Casimir inequalities for a spin-½ Heisenberg strip with two sites, two hexagons and one octagon per cell

Each cell n ∈ ℤ has spins aₙ and bₙ of length ½ (ħ = 1), and

H = Σₙ [2 (aₙ·bₙ + bₙ·aₙ₊₂) + aₙ·bₙ₊₁].

Bound the ground-state energy per cell, e, in exact rationals by adding angular momenta.

Bounds and percentage ranges are rounded outwards (lower ends down, upper ends up), but a fraction's decimal after ≈ is rounded to the nearest. The gap and percentages come from the printed bounds.

Averaged over n, let x = ⟨aₙ·bₙ⟩, y = ⟨aₙ·bₙ₊₁⟩ and z = ⟨bₙ·aₙ₊₂⟩, so that e = 2x + y + 2z. A block here is two groups of spins, with one coupling inside each and one between them. The pairs in a group of total length A add up to [A(A + 1) − Σs(s + 1)]/2, and groups of lengths A ≥ B have a scalar product in [−B(A + 1), AB]. A block's lowest level is a linear inequality on the means, and a linear program combines these.

Single bonds give x ≥ −3/4, y ≥ −3/4 and z ≥ −3/4, so e ≥ −3/2 − 3/4 − 3/2 = −15/4 = −3.75.

Blocks of three spins:
- a₁·(b₁ + b₂) ≥ −½×(1 + 1), so x + y ≥ −1 (the last optimum had −3/2).
- b₁·(a₁ + a₃) ≥ −½×(1 + 1), so x + z ≥ −1 (was −3/2).
- b₂·(a₁ + a₄) ≥ −½×(1 + 1), so y + z ≥ −1 (was −3/2).
Then e = (1/2)(x + y) + (3/2)(x + z) + (1/2)(y + z) ≥ −1/2 − 3/2 − 1/2 = −5/2 = −2.5. An optimal point is x = −1/2, y = −1/2, z = −1/2.

Blocks of four spins:
- b₂·(a₁ + a₂ + a₄) ≥ −½×(3/2 + 1), so x + y + z ≥ −5/4 (was −3/2).
Then e = (x + y + z) + (x + z) ≥ −5/4 − 1 = −9/4 = −2.25. An optimal point is x = −1/4, y = −1/4, z = −3/4. Such blocks of five or six gain nothing in x, y and z alone.

All two-group blocks of up to six among seven consecutive spins (ordered a₁, b₁, a₂, …), with 9 unknowns, stay at −9/4.

From above, take products of blocks in which two groups at full length are coupled to their least total spin. The projection theorem gives the moments, and a bond between blocks has their product. Periods of 1, 2, 3 and 4 cells were searched.
- Single spins, repeated every cell: point a₁ up and b₁ down. Then x = −1/4, y = −1/4 and z = −1/4, so e ≤ −5/4 = −1.25.
- Pairs, repeated every cell: couple a₁ with b₁ to a singlet, so that ⟨a₁·b₁⟩ = −3/4. Then x = −3/4, y = 0 and z = 0, so e ≤ −3/2 = −1.5.
- Up to five spins, repeated every three cells: couple b₁ + b₃ (spin 1) with a₃ to total spin ½, pointing down, so that, for example, ⟨b₁·a₃⟩ = −1/2, ⟨bᶻ₁⟩ = −1/3 and ⟨aᶻ₃⟩ = 1/6; likewise a₂ + a₄ with b₂, pointing up. Then x = (−1/9 − 2×1/2)/3 = −10/27, y = (−2×1/18 − 1/9)/3 = −2/27 and z = (−2×1/2 − 1/9)/3 = −10/27, so e ≤ −14/9 ≈ −1.5556.

Numerically, weighted clusters of 13 spins certify e ≥ −1.984 (2 s for the best cluster tried), and a matrix-product state of bond dimension 32 certifies e ≤ −1.909 (1 s). The gap between the rational bounds −9/4 and −14/9 is 0.694, about 36% of |e| ≈ 1.909. By the numerical bounds, the rational lower bound's own error is 38 to 50% of that gap.

The matrix-product state has x = −0.427, y = −0.223 and z = −0.416 (uncertified). Its excess over −9/4 is the sum of each inequality's slack times its multiplier:

inequality | slack | multiplier | product
x + y + z ≥ −5/4 | 0.184 | 1 | 0.184
x + z ≥ −1 | 0.157 | 1 | 0.157

These products, from the rounded means, add up to 0.341.

With coupling J on the x and z bonds, e = Jx + y + Jz. The inequalities above give:

J | optimal x, y, z | e ≥
0 to 1 | −1/4, −3/4, −1/4 | −3/4 − (1/2)J
1 to 4 | −1/4, −1/4, −3/4 | −1/4 − J